Anisotropic three-photon Rabi model with a Kerr term: bounds on ⟨a†a⟩

A doublet (σz = ±1, σ₊ = σ₋† = |↑⟩⟨↓|) couples to an untruncated oscillator a. In units of a's quantum,
H = a†a + σz + 0.1a†²a² + 0.1(a³σ₊ + a†³σ₋) + 0.05(a†³σ₊ + a³σ₋).
Enclose ⟨a†a⟩ in the lowest of the states that H connects to |0,↓⟩ (no quanta).

Bounds are rounded outwards (lower ones down, upper ones up), and pivots are rounded down. Widths come from the printed numbers.

a³σ₊ annihilates |0,↓⟩, and a†³σ₊ and a†³σ₋ alternately generate |0,↓⟩, |3,↑⟩, |6,↓⟩, |9,↑⟩, |12,↓⟩, …. In this chain d(n) = ⟨n|H|n⟩ and β(n) = ⟨n−1|H|n⟩², counting sites from 0.
|6j,↓⟩: d(2j) = 6j − 1 + 0.1(6j)(6j−1) = 3.6j² + 5.4j − 1, β(2j) = 0.01(6j)(6j−1)(6j−2).
|6j+3,↑⟩: d(2j+1) = (6j+3) + 1 + 0.1(6j+3)(6j+2) = 3.6j² + 9j + 4.6, β(2j+1) = 0.0025(6j+3)(6j+2)(6j+1).
Thus d = −1, 4.6, 8, 17.2, 24.2, 37, 47.6, 64, … and β = 0, 0.015, 1.2, 1.26, 13.2, 6.825, 48.96, 19.95, ….

The lowest state is a trial state for H + εa†a, whose lowest level therefore obeys E(ε) ≤ E(0) + ε⟨a†a⟩. So E(0) is needed from above, and E(±ε) from below. The state ψ = (50, −1) has Σψ² = 2501 and Σdψ² = −2500 + 4.6 = −2495.4, and the links subtract 2(50√0.015) ≥ 12.24, so ⟨H⟩ ≤ (−2495.4 − 12.24)/2501 ≤ −1.0026. Its own value of a†a, (3)/2501 ≈ 0.00120, is no bound.

For ε = 0.05, d(2j) = 3.6j² + 5.7j − 1 and d(2j+1) = 3.6j² + 9.3j + 4.75. For any weight q > 0, a link can lower the energy by at most qψ(n)² + (β/q)ψ(n−1)², by a completed square. So H ≥ diag R, with R(n) = d(n) − q(n) − β(n+1)/q(n+1) and q(0) = 0. The weights q(2j) = 0.1(6j)(6j−1) and q(2j+1) = 0.1(6j+3)(6j+2) give
R(2j) = 3.6j² + 5.7j − 1 − 0.1(6j)(6j−1) − 0.025(6j+1) = 6.15j − 1.025,
R(2j+1) = 3.6j² + 9.3j + 4.75 − 0.1(6j+3)(6j+2) − 0.1(6j+4) = 5.7j + 3.75.
Beyond site 3, R(n) ≥ R(4) = 11.275 ≥ x = −1.0028, so there the pivots of H − x, eliminated inwards by p(n) = d(n) − x − β(n+1)/p(n+1), are at least q(n). From q(4) = 13.2, rounding down:
p(3): 18.6528 − 13.2/13.2 → 17.6528
p(2): 9.3028 − 1.26/17.6528 → 9.2314
p(1): 5.7528 − 1.2/9.2314 → 5.6228
p(0): 0.0028 − 0.015/5.6228 → 0.0001
All are positive, so E(0.05) ≥ −1.0028.

For ε = −0.05, d(2j) = 3.6j² + 5.1j − 1 and d(2j+1) = 3.6j² + 8.7j + 4.45. The same q gives R(2j) = 5.55j − 1.025 and R(2j+1) = 5.1j + 3.45. Beyond site 3, R(n) ≥ R(4) = 10.075 ≥ x = −1.003, and from q(4) = 13.2:
p(3): 17.753 − 13.2/13.2 → 16.753
p(2): 8.703 − 1.26/16.753 → 8.6277
p(1): 5.453 − 1.2/8.6277 → 5.3139
p(0): 0.003 − 0.015/5.3139 → 0.0001
So E(−0.05) ≥ −1.003.

Hence ⟨a†a⟩ ≥ (−1.0028 + 1.0026)/0.05 = −0.004 (which is trivial) and ⟨a†a⟩ ≤ (−1.0026 + 1.003)/0.05 = 0.008. With more digits in the energies, and ⟨a†a⟩ ≈ 0.00155 as the scale:
last site kept | ε | lower | upper | width/⟨a†a⟩
1 | ±0.1 | −0.0005 | 0.0039 | 2.8
1 | ±0.01 | −0.019 | 0.023 | 27
1 | ±0.001 | −0.21 | 0.21 | 271
3 | ±0.1 | 0.00146 | 0.00165 | 0.12
3 | ±0.01 | 0.001537 | 0.001562 | 0.016
3 | ±0.001 | 0.001518 | 0.001581 | 0.041
5 | ±0.1 | 0.00146 | 0.00165 | 0.12
5 | ±0.01 | 0.001540 | 0.001559 | 0.012
5 | ±0.001 | 0.0015486 | 0.0015507 | 0.0014

The curvature −E″(0) ≈ 0.0018 adds about 0.0018|ε| to the width at small ε, while errors in the energies are divided by |ε|. From the row with last site 5 and ε = ±0.001, 0.0015486 ≤ ⟨a†a⟩ ≤ 0.0015507.